Two-dimensional H₂⁺ at a bond length of 1 in an elliptical cavity, odd in z: a moment bootstrap for the energy, and which identities to add

An electron moves in the xz plane around two fixed nuclei on the z axis: A, of charge 1, at z = −0.5, and B, of charge 1, at z = 0.5. Its distances are a from A and b from B. A hard wall confines it to a + b ≤ 3. E is the lowest level that is odd in z. In atomic units, without the constant Coulomb energy between A and B,
  H = −∇²/2 + V, with V = −1/a − 1/b.
A large variational calculation gives E ≈ −1.60192 (computed). The task is to prove a lower bound without a basis set.

The configurations are |a − b| ≤ 1 ≤ a + b ≤ 3. Let c = (a² + b² − 1)/(2ab), the cosine of the angle between the directions to A and B. Also z = (a² − b²)/2. The lowest state is unique and has no nodes beyond those that its symmetry forces, so it is χ times a function of a and b that is symmetric in a and b, where χ = z. As ∇²χ = 0, ∇²(χf) = χΔf, where Δf = ∇²f + 2∇χ·∇f/χ. Then
  |∇a|² = 1, |∇b|² = 1, ∇a·∇b = c, Δa = 1/(az) + 3/a, Δb = 3/b − 1/(bz).

Let ψ be the lowest state, ⟨X⟩ the mean of X with weight |ψ|², and g = ∇ ln(ψ/χ). For any function f, ⟨f(H − E)⟩ = 0, which after integrating by parts reads
  ⟨f|g|²/2 + f(V − E) − Δf/4⟩ = 0.
For any vector field Y, integrating by parts gives
  ⟨Y·g + div Y/2⟩ = 0,
where div includes the weight |χ|², so that div(h∇v) = ∇h·∇v + hΔv. Here Y and ∇f must stay bounded near the charges, have no jumps, and grow at most like a power, so that no boundary term is left. The bootstrap keeps a few of these identities, forgets that they come from a wave function, and allows any probability distribution of the configuration and of g that satisfies them. The bound is the lowest energy of any allowed distribution. An identity that this distribution already satisfies can't improve it alone. One that it violates may not either, if other distributions tie with it. To prove a bound, add the identities with multipliers, so that f and Y become sums. Completing the square in g gives
  ⟨f(V − E) − Δf/4 + div Y/2 − |Y|²/(2f)⟩ ≤ 0, provided that f ≥ 0.
So if the function in these brackets is nowhere negative with E₀ in place of E, then (E − E₀)⟨f⟩ ≥ 0, and E ≥ E₀. “Proved” means that this was verified rigorously for all configurations by Bernstein subdivision. Proved bounds are rounded down, and the gaps and their percentages come from the bounds and E as printed. Limits are for ε → 0⁺, and a vanishing probability can still add to a mean that is large there. The distributions are rounded, so they meet even the kept identities only to within about 3% of their terms.

Each round scans a list of 16 simple identities for single additions, taking each f with its matching Y. It also looks for groups, by adding all the identities up to some degree and, if they gain, dropping the least useful in turn. It sets aside additions that gain too little, are numerically doubtful, or would bring more than 6 new identities or 17 in all. Of the rest it keeps the one with the largest estimate of ln(old gap/new gap)/(n + 1), even if another has a better bound. Here n is the number of identities added, and the gap is to the computed E. Any other additions shown are picked afterwards, and only if their bounds are worse and don't nearly tie. The tests on the distributions also come afterwards, and play no part in the choice.

Start with (1) and (2):
  (1) f = 1: ⟨|g|²⟩/2 − ⟨1/a⟩ − ⟨1/b⟩ − E = 0.
  (2) Y = ∇a + ∇b: ⟨∇a·g⟩ + ⟨∇b·g⟩ + ⟨1/(az)⟩/2 − ⟨1/(bz)⟩/2 + 3⟨1/a⟩/2 + 3⟨1/b⟩/2 = 0.
With f = 1 and Y = 2∇a + 2∇b, E ≥ −5.4 is proved, which leaves a gap of 3.8 to the computed E.
The allowed distribution with the lowest energy is about this one (computed), which no wave function has:
  probability 1 at a = 2, b = 1 (at the wall, on the axis, on the side of B), with g = −2∇a − 2∇b
  probability 12ε at a = 1 + ε, b = ε (at B), with g = −2∇a − 2∇b

Round 1. Some of the candidate identities, tested on this distribution with E = −5.4:
  (3) Y = a∇a + b∇b: ⟨a∇a·g⟩ + ⟨b∇b·g⟩ + 4 = 0.
    Here the left side is −8.00 − 4.00 + 4.00 ≈ −8.00.
  (4) Y = a³∇b + b³∇a: ⟨b³∇a·g⟩ + ⟨a³∇b·g⟩ − ⟨a³/(bz)⟩/2 + ⟨b³/(az)⟩/2 + 3⟨a³/b⟩/2 + 3⟨b³/a⟩/2 + 3⟨a²c⟩/2 + 3⟨b²c⟩/2 = 0.
    Here the left side is −4.0 − 32.0 − 14.7 + 0.2 + 30.0 + 0.8 + 6.0 + 1.5 ≈ −12.2.
Adding identities to those kept so far would give (computed):
  (3): E ≥ −2.4
  (4): E ≥ −4.4
Keep (3). With f = 1 and Y = (2.02 − 0.6a)∇a + (2.02 − 0.6b)∇b, E ≥ −2.42 is proved, which leaves a gap of 0.82.
The allowed distribution with the lowest energy is about this one (computed), which no wave function has:
  probability 0.73 at a = 1.55, b = 0.71 (on the side of B), with g = −1.09∇a − 1.59∇b
  probability 0.27 at a = 0.915, b = 0.085 (between A and B, on the side of B), with g = −1.47∇a − 1.97∇b

Round 2. Some of the candidate identities, tested on this distribution with E = −2.42:
  (5) f = a + b: ⟨(a + b)|g|²⟩/2 − ⟨1/(az)⟩/4 + ⟨1/(bz)⟩/4 − 3⟨1/a⟩/4 − 3⟨1/b⟩/4 − 2 − ⟨a/b⟩ − ⟨b/a⟩ − E⟨a + b⟩ = 0.
    Here the left side is 5.58 − 0.30 + 2.18 − 0.57 − 3.15 − 2.00 − 4.50 − 0.36 + 4.65 ≈ 1.53.
  (6) f = a² + b²: ⟨(a² + b²)|g|²⟩/2 − 4 − ⟨a²/b⟩ − ⟨a⟩ − ⟨b²/a⟩ − ⟨b⟩ − E⟨a² + b²⟩ = 0.
    Here the left side is 7.16 − 4.00 − 5.13 − 1.38 − 0.24 − 0.54 + 5.69 ≈ 1.56.
  (7) f = a³ + b³: ⟨(a³ + b³)|g|²⟩/2 − 3⟨a/z⟩/4 + 3⟨b/z⟩/4 − 15⟨a⟩/4 − 15⟨b⟩/4 − ⟨a³/b⟩ − ⟨a²⟩ − ⟨b³/a⟩ − ⟨b²⟩ − E⟨a³ + b³⟩ = 0.
    Here the left side is 10.0 − 1.3 + 0.5 − 5.2 − 2.0 − 6.3 − 2.0 − 0.2 − 0.4 + 7.7 ≈ 0.8.
  (4) as above.
    Here the left side is −0.64 − 6.99 − 4.95 + 0.09 + 9.39 + 0.25 + 1.94 + 0.48 ≈ −0.43.
  (8) Y = a³∇a + b³∇b: ⟨a³∇a·g⟩ + ⟨b³∇b·g⟩ + ⟨a²/z⟩/2 − ⟨b²/z⟩/2 + 3⟨a²⟩ + 3⟨b²⟩ = 0.
    Here the left side is −6.60 − 0.66 + 1.20 − 0.20 + 5.94 + 1.11 ≈ 0.79.
  (9) f = ab: ⟨ab|g|²⟩/2 + ⟨a/(bz)⟩/4 − ⟨b/(az)⟩/4 − 3⟨a/b⟩/4 − 3⟨b/a⟩/4 − ⟨a⟩ − ⟨b⟩ − ⟨c⟩/2 − E⟨ab⟩ = 0.
    Here the left side is 2.70 + 2.17 − 0.10 − 3.38 − 0.27 − 1.38 − 0.54 − 0.18 + 1.99 ≈ 1.01.
  (10) Y = a²∇a + b²∇b: ⟨a²∇a·g⟩ + ⟨b²∇b·g⟩ + ⟨a/z⟩/2 − ⟨b/z⟩/2 + 5⟨a⟩/2 + 5⟨b⟩/2 = 0.
    Here the left side is −4.21 − 0.93 + 0.89 − 0.30 + 3.45 + 1.35 ≈ 0.25.
  (11) Y = ab∇a + ab∇b: ⟨ab∇a·g⟩ + ⟨ab∇b·g⟩ − ⟨a/z⟩/2 + ⟨b/z⟩/2 + ⟨a(4 + c)⟩/2 + ⟨b(4 + c)⟩/2 = 0.
    Here the left side is −1.97 − 2.05 − 0.89 + 0.30 + 3.12 + 1.30 ≈ −0.19.
  (12) Y = a∇b + b∇a: ⟨b∇a·g⟩ + ⟨a∇b·g⟩ − ⟨a/(bz)⟩/2 + ⟨b/(az)⟩/2 + 3⟨a/b⟩/2 + 3⟨b/a⟩/2 + ⟨c⟩ = 0.
    Here the left side is −1.27 − 2.99 − 4.34 + 0.21 + 6.75 + 0.54 + 0.36 ≈ −0.74.
Adding identities to those kept so far would give (computed):
  (4), (7) and (8): E ≥ −2.35
  (5), (6) and (9): E ≥ −2.05
  (10): no gain (meaning under about 1% of what is left to gain)
  (11): no gain
  (12): E ≥ −2.36
Keep (5), (6) and (9). Leaving one of them out would give, for example (computed):
  (5) and (6) alone: E ≥ −2.20
  (5) and (9) alone: E ≥ −2.22
With f = 1 + 1.55a + 1.55b − 0.3a² − 0.8ab − 0.3b² and Y = (4.92 − 1.1a)∇a + (4.92 − 1.1b)∇b, E ≥ −2.07 is proved, which leaves a gap of 0.47.
One more round was tried, but did not end in a better proved bound.

With 6 identities, the gap is 12% of the first one.